A characteristic polynomial for the quantum Fredrickson–Andersen model on a triangle

The bonds ⟨ij⟩ are 1–2, 1–3, 2–3. Each site is 0 or 1 (excited, at energy δ), and at least one is excited. A site flips with amplitude −g times its number of excited neighbours. Enclose the lowest eigenvalue E₀ for
  (a) g = 3; δ = −4
  (b) g = 2; δ = 1

Bounds are rounded outwards (lower ones down, upper ones up). Percentages come from the rounded numbers as printed.

(a) No off-diagonal element is positive, so by Perron–Frobenius some ground state is nonnegative and has every symmetry. Up to the site permutations (1 2 3) and (1 2), the amplitudes (with their weights) are ψ₁ on 100 (3), ψ₂ on 110 (3), ψ₃ on 111 (1). The weight w counts the configurations that share an amplitude. H is symmetric for the squared norm Σ wψ², and ⟨H⟩ = Σ wψ(Hψ)/Σ wψ². On the amplitudes, H acts as
  (Hψ)₁ = −4ψ₁ − 6ψ₂
  (Hψ)₂ = −6ψ₁ − 8ψ₂ − 6ψ₃
  (Hψ)₃ = −18ψ₂ − 12ψ₃
The sums of the principal minors, size by size, are −4 − 8 − 12 = −24; −4 + 48 − 12 = 32; 480. So q(x) = det(x − H) = x³ + 24x² + 32x − 480.

Expand about a whole number just below the spectrum: q(−22 + u) = u³ − 42u² + 428u − 216. The roots u are real because H is Hermitian, and positive because the signs alternate. With cₖ the coefficient of uᵏ, Σ 1/u = −c₁/c₀ and Σ 1/u² = (c₁² − 2c₀c₂)/c₀², and each sum exceeds the term of the lowest root. Σ 1/u = 107/54 gives E₀ ≥ −21.4954 (Newton's step), and Σ 1/u² = (428² − 2·216·42)/216² gives E₀ ≥ −22 + 216/√165040 ≥ −21.4684. The quotient of the sums is a weighted mean of the roots, so E₀ ≤ −22 + 428·216/165040 ≤ −21.4398. The trial state ψ = (1, 3, 6) has Hψ = (−22, −66, −126) and ⟨H⟩ = (−66 − 594 − 756)/(3 + 27 + 36) = −236/11 ≤ −21.4545.

Hence −21.4684 ≤ E₀ ≤ −21.4545, a gap of 0.15% of the trial energy's depth below the best unsymmetrized configuration (at −12). Numerically (uncertified) E₀ ≈ −21.4679, so the upper bound has 96% of the slack.

(b) Now
  (Hψ)₁ = ψ₁ − 4ψ₂
  (Hψ)₂ = −4ψ₁ + 2ψ₂ − 4ψ₃
  (Hψ)₃ = −12ψ₂ + 3ψ₃
The minors add to 1 + 2 + 3 = 6; −14 + 3 − 42 = −53; −90. So q(x) = x³ − 6x² − 53x + 90.

Now q(−6 + u) = u³ − 24u² + 127u − 24. Σ 1/u = 127/24 gives E₀ ≥ −5.8111, and Σ 1/u² = (127² − 2·24·24)/24² gives E₀ ≥ −6 + 24/√14977 ≥ −5.8039. Their quotient gives E₀ ≤ −6 + 127·24/14977 ≤ −5.7964. The trial state ψ = (3, 5, 7) has Hψ = (−17, −30, −39) and ⟨H⟩ = (−153 − 450 − 273)/(27 + 75 + 49) = −876/151 ≤ −5.8013.

Hence −5.8039 ≤ E₀ ≤ −5.8013, a gap of 0.038% of the trial energy's depth below the best unsymmetrized configuration (at 1). Numerically E₀ ≈ −5.80381, so the upper bound has 97% of the slack.